Beyond T2 with three-electron density matrices: H₃SiNCO with Si–N at 2.9 Å, (6e, 6o)

The model geometry is C3v, with these bond lengths in Å: C–O 1.17; C–N 1.20; Si–N 1.72; each Si–H 1.49. Angles: O–C–N 180°, C–N–Si 180°, H1–Si–N 109°. From there Si–N is set to 2.9 Å, the pieces moving rigidly. H is the Coulomb Hamiltonian of 6 electrons in the 6 natural orbitals of a ¹A′ CASSCF/6-31G solution, with 16 inner orbitals (13 a′, 3 a″) kept full. This finite model is defined by its integrals in double precision, and its lower bounds say nothing about the continuum.

Orbitals (Cs labels; main atomic weights):
1 (a′): σ(Si–N); N 2p 46%, N 2s 37%
2 (a′), 3 (a″): mixed; N 2p 69%, C 2p 18%
4 (a′), 5 (a″): π*(C–O, C–N); C 2p 49%, N 2p 27%, non-valence 12%
6 (a′): σ*(Si–N); Si 3p 48%, N 2p 12%, non-valence 26%

The determinant Φ with occupations |222000⟩ lies at −457.5721 hartree. E is H's lowest singlet eigenvalue, in millihartree (mEh) from there, and −E will be called the correlation energy. How much of the gap that the two-electron conditions leave do the four three-electron conditions close, and which of them matter?

Energy bounds are rounded outwards (lower ones down, upper ones up). The gaps and percentages that follow come from the printed numbers, except the last sentence's shares, which are rounded to add up to 100%.

⟨H⟩ is linear in the one- and two-electron density matrices (the moments), so its minimum under conditions that every state obeys is a lower bound, here certified in interval arithmetic. The minimizing moments are called the optimum. With annihilators a, occupations n = a†a and their total N, ⟨B†B⟩ ≥ 0 for any linear combination B of monomials aa (D), a†a† (Q) or a†a (G). For aaa (T1) or a†aa (T2), the three-electron terms cancel in ⟨B†B + BB†⟩ ≥ 0. The moments are spin-invariant, and obey the sum rules ⟨X(N − 6)⟩ = ⟨XS_z⟩ = 0 for X = 1 or a†a.

Full CI (95 ¹A′ functions) gives a state Ψ with the leading weights |222000⟩ 0.934, |211110⟩ 0.016, |022002⟩ 0.011, |202200⟩ 0.010, |220020⟩ 0.010, |112101⟩ 0.0074. Ψ proves E ≤ −108.5442 and is numerically exact, so a lower bound's gap to that is its own slack. With two-electron moments alone:
conditions | E ≥ | gap | gap over −E | seconds
DQG | −114.29 | 5.7458 | 5.3% | 0.2
DQG+T1 | −111.36 | 2.8158 | 2.6% | 0.4
DQG+T1+T2 | −109.223 | 0.6788 | 0.63% | 1.4

T1 and T2 each ask only that a sum of two squares be positive. With three-electron moments as further unknowns, each square can be held positive alone: ⟨B†B⟩ ≥ 0 for B of type aaa (D3) and a†a†a† (Q3), which add up to T1, and a†aa (E3) and a†a†a (F3), which add up to T2. The sum rules, now also with X = a†a†aa, tie the 20 electron triples to the 15 pairs. The unknowns grow from 204 to 1,579, and the new conditions are matrices of these sizes, by spatial symmetry.
operators | a′ | a″
D3, Q3, spin 1/2 | 36 | 34
D3, Q3, spin 3/2 | 8 | 12
E3, F3, spin 1/2 | 112 | 104
E3, F3, spin 3/2 | 44 | 46

Each line below adds some of them to DQG+T1+T2. An eigenvalue is the least value of a condition's mean square over B with coefficients of norm 1, and the last column has those below −10⁻⁵ of the conditions left out, at the optimum found. That optimum is uncertified. Its three-electron moments do not enter ⟨H⟩ and need not be unique, so one violated inequality can sometimes be mended at no cost, even where the whole condition cannot.
added | E ≥ | gap over −E | share of the DQG+T1+T2 gap closed | seconds | eigenvalues
D3 and Q3 | −109.223 | 0.63% | 0% | 8.6 | E3 −0.0043, F3 −0.0046
E3 | −108.5927 | 0.045% | 93% | 11 | Q3 −0.00011, F3 −0.00022
F3 | −108.5955 | 0.047% | 92% | 11 | D3 −0.00007, E3 −0.00017
E3 and F3 | −108.5683 | 0.022% | 96% | 13 | –
all four | −108.5681 | 0.022% | 96% | 14 | –

With D3 and Q3, the optimum violates F3, for example on orbitals 1 [σ(Si–N)], 2 [mixed] and 4 [π*(C–O, C–N)]. Take B₁ = a†₁↑a†₄↑a₂↓ and B₂ = a†₁↑a†₂↑a₄↓.
rounded mean of | Ψ | optimum
B₁†B₁ = (1−n₁↑)n₂↓(1−n₄↑) = n₂↓ − n₁↑n₂↓ − n₂↓n₄↑ + n₁↑n₂↓n₄↑ | 0.01581 | 0.01620
B₂†B₂ = (1−n₁↑)(1−n₂↑)n₄↓ | 0.00055 | 0.00009
B₁†B₂ = −(1−n₁↑)a†₂↑a†₂↓a₄↓a₄↑ | 0.00280 | 0.00167
In the last column the cross term's size exceeds the Cauchy–Schwarz limit √(0.01620×0.00009) = 0.00121. For B = B₁ − 7B₂, ⟨B†B⟩ = 0.01620 + 49×0.00009 − 14×0.00167 = −0.00277, against 0.00356 in Ψ. T2 lets this pass, because the optimum's ⟨BB†⟩ is about 45, which makes up for it. Imposing this 2×2 block alone gains next to nothing.

The optima can be compared with Ψ. In this selection, n with no arrow counts both spins, and S is an orbital's spin.
rounded mean of | Ψ | all four | DQG+T1+T2 | DQG
n₁ | 1.958 | 1.958 | 1.957 | 1.952
n₂, n₃ | 1.953 | 1.953 | 1.952 | 1.948
n₄, n₅ | 0.048 | 0.048 | 0.049 | 0.052
n₆ | 0.041 | 0.041 | 0.042 | 0.048
a†₆↑a†₆↓a₁↓a₁↑ | −0.110 | −0.110 | −0.110 | −0.130
a†₄↑a†₄↓a₂↓a₂↑ | −0.103 | −0.103 | −0.104 | −0.111
a†₄↑a†₄↓a₁↓a₁↑ | −0.018 | −0.018 | −0.018 | −0.039
S₂·S₄ | −0.015 | −0.015 | −0.015 | −0.016
S₁·S₆ | −0.008 | −0.008 | −0.008 | −0.006

So −108.5681 ≤ E ≤ −108.5442. The three-electron conditions divide the gap by about 0.6788/0.0239 = 28, for 10 times the run time. What is left is the sum of the certificate's squares in Ψ. In the one found, before rounding, F3 holds 54%, E3 holds 45% and the others 1%.